Delsarte–Yudin and Cohn–Woo three-point bounds for 36 axes on ℝP⁹ with the long-range repulsion −r

N = 36 undirected axes in ℝ¹⁰ act as classical particles. Two at an angle θ have the distance r = sin θ. The energy E sums −r over all 630 pairs, and E₀ is its minimum.

Bounds are rounded outwards (lower ones down, upper ones up). The percentages that pairs and triples leave or close come from the printed bounds.

With t = cos²θ, a pair has f(t) = −(1 − t)^(1/2). The zonal polynomials of ℝP⁹ are P₁ = (10t − 1)/9, P₂ = (56t² − 24t + 1)/33, P₃ = (1344t³ − 1120t² + 210t − 5)/429, P₄ = (8448t⁴ − 10752t³ + 4032t² − 448t + 7)/1287, … By the addition theorem, each structure factor S_k = 1 + (1/18) Σ_pairs P_k(t) is a sum of squares. For h = Σ c_k P_k,
E = 648 c₀ − 18 h(1) + Σ_pairs (f − h) + 18 Σ_(k≥1) c_k S_k,
so E₀ ≥ 648 c₀ − 18 h(1) if h ≤ f and c₁, c₂, … ≥ 0.

Where should h touch f? The uniform moments are ⟨t^j⟩ = 1/10, 1/40, … If S₁ to S_m vanished, a particle's 35 partners would have Σ t^j = 36⟨t^j⟩ − 1 = 13/5, −1/10, … up to j = m. Rule m, the Gauss or Radau quadrature for these sums, puts w partners at each root t of a polynomial. As f's derivatives are nonnegative, its Hermite interpolant there is an h ≤ f. Each has c_k ≥ 0, and proves E₀ ≥ 18 Σ w f. The last column is the rule's own 1 + Σ w P_(m+1)(t), which no real configuration can make negative. All entries are calculated from the unrounded t and w.
m | polynomial | t (w) | f(t) | lower bound | S_(m+1)
1 | 175t − 13 | 0.074 (35) | −0.9621 | −606.1485 | 0.50
At m = 2, the rule has a root outside (0, 1). Rule 1 has S₃ = 1.4, S₄ = 0.78, S₅ = 1.1, S₆ = 0.97, S₇ = 0.99, and nothing negative up to k = 12, so by duality those degrees add nothing.

The tangent at t = 0.07 is, to 7 decimals,
h = −0.9643651 + 0.5184758(t − 0.07)
= −1.0006584 + 0.5184758t
= −0.9488108 + 0.4666283 P₁.
Here f − h = (t − 0.07)² f⁽²⁾(ξ)/2 ≥ 0, h(1) = −0.4821825 and E₀ ≥ −606.151.

Rule 1 needs equiangular axes with Σ_z (x·z)(z·y) = (18/5) x·y. Among the 34 triangles on a pair, positive minus negative products of cosines would number (8/5)/√t = 5.8704, so 19.9352 would be positive, which isn't an integer. About one particle, each of its partners would see others at azimuthal cosines 0.214 (×19.935), −0.375 (×14.065), so (from the unrounded values) their structure factors on S⁸ would start 0, 0, 0.63, 0.46, 1.47, 1.4.

For three distinct particles x, y, z let u = x·y, v = x·z, p = y·z − uv and q = (1 − u²)(1 − v²). The zonal polynomials of the azimuths about x become Q₀ = 1, Q₁ = p, Q₂ = (9p² − q)/8, Q₃ = (11p³ − 3pq)/8, Q₄ = (143p⁴ − 66p²q + 3q²)/80, Q₅ = (39p⁵ − 26p³q + 3pq²)/16, … Averaged over triples, for i, j of the parity of k, M_k[i, j] = 34⟨u^i v^j Q_k⟩ + ⟨u^(i+j) (1 − u²)^k⟩ is positive semidefinite, by the same addition theorem, and the Gram determinant requires q ≥ p². A semidefinite program adds this up to total degree D, and interval arithmetic verifies its bound (D = 20 lost precision and is left out).
D | moments | nearest shells t (w) with w > 0.06, uncertified | lower bound | seconds
8 | 14 | 0.07 (35) | no gain | 0.2
12 | 33 | 0.07 (35) | no gain | 0.8
16 | 63 | 0.07 (35) | no gain | 1.9

The best of 1000 numerical descents has, numerically, 3 kinds of site (20 + 15 + 1). Its pairs lie at t = 0.009 (×10), 0.014 (×15), 0.024 (×15), 0.048 (×60), 0.050 (×60), 0.051 (×30), 0.059 (×60), 0.071 (×120), 0.075 (×60), 0.101 (×60), 0.103 (×30), 0.112 (×20), 0.115 (×30), 0.121 (×60), where f = −0.9957, −0.9931, −0.9879, −0.9755, −0.9747, −0.9743, −0.9699, −0.9637, −0.9619, −0.9481, −0.9471, −0.9422, −0.9408, −0.9374 (at the unrounded t). Its verified energy gives −606.1485 ≤ E₀ ≤ −606.0748. Random positions average −596.02, so the correlation energy (the amount that the upper bound saves) is 10.05. Pairs alone leave 0.73% of the correlation energy. Triples close 0% of that at D = 8, 0% at D = 12 and 0% at D = 16, leaving 0.73%.